The lowest band of an electron near a hard edge in a reversing magnetic field

H = −∂²/∂x² + (−i∂/∂y − A(x))² acts in the continuum half-plane, with ψ = 0 at x = 0. The field B = A′ is −0.5 for 0 < x < 1, −1 for 1 < x < 1.5 and 1 for x > 1.5, and A(0) = 0. Enclose E, the bottom of the spectrum.

Bounds are rounded outwards (lower ones down, upper ones up), and the least values of G and the parabolas' minima are rounded down. Gaps come from the printed numbers.

Here A = −½x, −x + 0.5 and x − 2.5 in turn. For ψ = e^(iky)f(x), the potential for f is (A − k)², with lowest level E(k). The commutator of the two velocities gives H ≥ B ≥ −1. Keeping some kinetic energy, H ≥ −0.6975∂²/∂x² + 0.55B, a potential with steps −0.275, −0.55 and 0.55 whose spectrum starts above 0.517.

From above, take f = 4x − x² on 0 < x < 4, and 0 elsewhere.
x | ∫f² | ∫f′² | ∫Af² | ∫A²f²
0 to 1 | 53/15 | 28/3 | −77/60 | 211/420
1 to 1.5 | 2813/480 | 7/6 | −2881/640 | 48077/13440
1.5 to 4 | 2375/96 | 65/6 | −1375/384 | 20875/2688
The best k is ⟨A⟩ ≈ −0.2744, with energy 0.6250 + 0.3470 − 0.0753, so E ≤ 0.897.

At k = −0.3, for any continuous F, expanding ∫(f′ + Ff)² ≥ 0 bounds E(k) by the least of G = F′ − F² + (A + 0.3)².
x | F | G | least
0 to 0.25 | −2 + 4.32x | 0.41 + 16.98x − 18.4124x² | 0.410
0.25 to 0.5 | −1.23 + 1.24x | −0.1829 + 2.7504x − 1.2876x² | 0.424
0.5 to 0.75 | −1.01 + 0.8x | −0.1301 + 1.316x − 0.39x² | 0.430
0.75 to 1 | −0.86 + 0.6x | −0.0496 + 0.732x − 0.11x² | 0.437
1 to 1.25 | −0.7 + 0.44x | 0.59 − 0.984x + 0.8064x² | 0.412
1.25 to 1.5 | −0.45 + 0.24x | 0.6775 − 1.384x + 0.9424x² | 0.420
1.5 to 1.75 | −0.39 + 0.2x | 4.8879 − 4.244x + 0.96x² | 0.400
1.75 to 2 | −0.74 + 0.4x | 4.6924 − 3.808x + 0.84x² | 0.436
2 to 2.25 | −0.82 + 0.44x | 4.6076 − 3.6784x + 0.8064x² | 0.413
2.25 to 2.5 | −0.82 + 0.44x | 4.6076 − 3.6784x + 0.8064x² | 0.412
2.5 to 2.75 | −0.72 + 0.4x | 4.7216 − 3.824x + 0.84x² | 0.411
2.75 to 3 | −0.39 + 0.28x | 4.9679 − 4.1816x + 0.9216x² | 0.438
3 to 3.25 | 0.45 | 4.6375 − 4.4x + x² | 0.437
3.25 to 3.5 | 2.01 − 0.48x | 0.3199 − 2.4704x + 0.7696x² | 0.420
above 3.5 | −3.17 + x | −4.2089 + 1.94x | 2.581
So E(−0.3) ≥ 0.400, against an uncertified estimate of 0.806. That is weaker than the commutator bound.

Outside −3.5 ≤ k ≤ 2.5, |A − k| ≥ 2.5 for 0 ≤ x ≤ 1.5. Any zero of A − k then has 2.5 magnetic lengths of uniform field on each side. Cut out with Neumann ends, that oscillator starts above 0.98|B|, and the potential is higher everywhere else, so E(k) ≥ 0.98. In between, E(k) − k² is a minimum of functions linear in k, so it's concave and lies above its chords. Fine step potentials bound E(k) at each node:
k | E(k) ≥ | parabola below E back to the last node (rounded) | its minimum
−3.5 | 9.404 | – | –
−0.7 | 0.902 | k² + 1.1636k + 1.2265 | 0.902 at −0.7
−0.4 | 0.810 | k² + 0.7933k + 0.9673 | 0.810 at −0.4
−0.3 | 0.805 | k² + 0.6500k + 0.9100 | 0.804 at −0.33
−0.21 | 0.809 | k² + 0.5544k + 0.8813 | 0.804 at −0.277
0 | 0.843 | k² + 0.3719k + 0.8430 | 0.808 at −0.19
0.5 | 0.951 | k² − 0.2840k + 0.8430 | 0.822 at 0.14
1.2 | 0.997 | k² − 1.6343k + 1.5181 | 0.850 at 0.82
1.8 | 0.999 | k² − 2.9967k + 3.1530 | 0.907 at 1.50
2.5 | 0.999 | k² − 4.3000k + 5.4990 | 0.876 at 2.15
The weakest stretch, −0.4 to −0.3, gives E ≥ 0.804.

Finite elements at k = −0.303 give E ≤ 0.805779. Adding nodes where the bound is weakest, with each E(k) bounded to five places:
nodes | weakest k | lower | gap/max abs(B) | seconds
2 | 0.20 | −4.3 | 5.1 | 0.5
4 | 0.54 | 0.55 | 0.26 | 0.8
7 | −0.31 | 0.748 | 0.058 | 1
11 | −0.28 | 0.80524 | 5.4e-4 | 2
12 | −0.31 | 0.805690 | 8.9e-5 | 2
With 12 nodes, the parabolas stay above the unrounded upper bound outside [−0.32, −0.28], so any minimizing k lies there.

At k = −0.303, ⟨x⟩ ≈ 1.98, ⟨(A − k)²⟩ ≈ 0.271 and E″ ≈ 1.0, and the regions hold 0.0995, 0.1769 and 0.7236 of the state (uncertified). The band dips at least 0.194 below the bulk Landau level 1.